Matching powers in a factorization for a decic potential in two dimensions

(a) A particle in two dimensions has H = −∇² + V with V = 4r¹⁰ − 4r⁸ + 7r⁶ − 15r⁴ + 25r²/4 (ħ²/2m = 1). E₀ is its lowest energy. Choose the factorization so as to cancel as much of V as possible. Does it give E₀ exactly?
(b) As in (a), with V = 4r¹⁰ − 6r⁸ + 33r⁶/4 − 33r⁴/2 + 33r²/4.
(c) As in (a), with V = 4r¹⁰ − 8r⁸ + 10r⁶ − 18r⁴ + 41r²/4.

Bounds are rounded outwards (lower ones down, upper ones up). Percentages come from the rounded numbers as printed.

(a) The ground state has no node, so work among radial states. Here ∇²ψ = ψ″ + ψ′/r, with weight r.

For real W(r), integrating ‖ψ′ + Wψ‖² by parts gives H = A†A + U, with A = d/dr + W and U = V + div W − W², where div W = W′ + W/r (it is enough to treat ψ that vanish near r = 0). As A†A ≥ 0, E₀ ≥ inf U, and a number lies under U if the difference can be written with no negative term. Take W = ar⁵ + br³ + kr, and cancel the coefficients in U of
  r¹⁰: 4 − a² = 0, take a = 2
  r⁸: −2ab − 4 = −4b − 4 = 0, so b = −1
  r⁶: −2ak − b² + 7 = 6 − 4k = 0, so k = 3/2

With W = 2r⁵ − r³ + 3r/2,
  div W = 12r⁴ − 4r² + 3 and W² = 4r¹⁰ − 4r⁸ + 7r⁶ − 3r⁴ + 9r²/4
  U = 3
is constant. A annihilates χ = exp(−∫W), and χ = e^(−r⁶/3 + r⁴/4 − 3r²/4) has finite energy. So E₀ = 3 exactly.

For comparison: take ψ = (1 + 5r²/2)φ with φ = e^(−5r²/2), so that ψ′/φ = −25r³/2. Averaging over the normalized φ², ⟨rⁿ⁺²⟩/⟨rⁿ⟩ = (n + 2)/10, so ⟨r²⟩ = 1/5, ⟨r⁴⟩ = 2/25, ⟨r⁶⟩ = 6/125, ⟨r⁸⟩ = 24/625, ⟨r¹⁰⟩ = 24/625, ⟨r¹²⟩ = 144/3125 and ⟨r¹⁴⟩ = 1008/15625. Then
  norm = ⟨25r⁴/4 + 5r² + 1⟩ = 1/2 + 1 + 1 = 5/2
  kinetic = ⟨625r⁶/4⟩ = 15/2
  potential = ⟨25r¹⁴ − 5r¹² + 111r¹⁰/4 − 251r⁸/4 − 463r⁶/16 + 65r⁴/4 + 25r²/4⟩ = 1008/625 − 144/625 + 666/625 − 1506/625 − 1389/1000 + 13/10 + 5/4 = 5997/5000
and E₀ ≤ (15/2 + 5997/5000)/(5/2) = 43497/12500 < 3.48. That is too high by 10% of the zero-point energy (4.77).

(b) Take W = ar⁵ + br³ + kr, and cancel the coefficients in U of
  r¹⁰: 4 − a² = 0, take a = 2
  r⁸: −2ab − 6 = −4b − 6 = 0, so b = −3/2
  r⁶: −2ak − b² + 33/4 = 6 − 4k = 0, so k = 3/2

With W = 2r⁵ − 3r³/2 + 3r/2,
  div W = 12r⁴ − 6r² + 3 and W² = 4r¹⁰ − 6r⁸ + 33r⁶/4 − 9r⁴/2 + 9r²/4
  U = 3
is constant. A annihilates χ = exp(−∫W), and χ = e^(−r⁶/3 + 3r⁴/8 − 3r²/4) has finite energy. So E₀ = 3 exactly.

For comparison: take ψ = (1 + 2r²)φ with φ = e^(−2r²), so that ψ′/φ = −8r³. Averaging over the normalized φ², ⟨rⁿ⁺²⟩/⟨rⁿ⟩ = (n + 2)/8, so ⟨r²⟩ = 1/4, ⟨r⁴⟩ = 1/8, ⟨r⁶⟩ = 3/32, ⟨r⁸⟩ = 3/32, ⟨r¹⁰⟩ = 15/128, ⟨r¹²⟩ = 45/256 and ⟨r¹⁴⟩ = 315/1024. Then
  norm = ⟨4r⁴ + 4r² + 1⟩ = 1/2 + 1 + 1 = 5/2
  kinetic = ⟨64r⁶⟩ = 6
  potential = ⟨16r¹⁴ − 8r¹² + 13r¹⁰ − 39r⁸ − 99r⁶/4 + 33r⁴/2 + 33r²/4⟩ = 315/64 − 45/32 + 195/128 − 117/32 − 297/128 + 33/16 + 33/16 = 51/16
and E₀ ≤ (6 + 51/16)/(5/2) = 147/40 < 3.68. That is too high by 13% of the zero-point energy (5.26).

(c) Take W = ar⁵ + br³ + kr, and cancel the coefficients in U of
  r¹⁰: 4 − a² = 0, take a = 2
  r⁸: −2ab − 8 = −4b − 8 = 0, so b = −2
  r⁶: −2ak − b² + 10 = 6 − 4k = 0, so k = 3/2

With W = 2r⁵ − 2r³ + 3r/2,
  div W = 12r⁴ − 8r² + 3 and W² = 4r¹⁰ − 8r⁸ + 10r⁶ − 6r⁴ + 9r²/4
  U = 3
is constant. A annihilates χ = exp(−∫W), and χ = e^(−r⁶/3 + r⁴/2 − 3r²/4) has finite energy. So E₀ = 3 exactly.

For comparison: the state ψ = e^(−ar²/2) has ⟨rⁿ⁺²⟩/⟨rⁿ⟩ = (n + 2)/(2a), and kinetic energy a. So ⟨H⟩ = a + 480/a⁵ − 192/a⁴ + 60/a³ − 36/a² + 41/(4a), which has a minimum near a = 2.93, and a = 3 gives E₀ ≤ 3 + 160/81 − 64/27 + 20/9 − 4 + 41/12 = 1375/324 < 4.25. That is too high by 20% of the zero-point energy (6.13).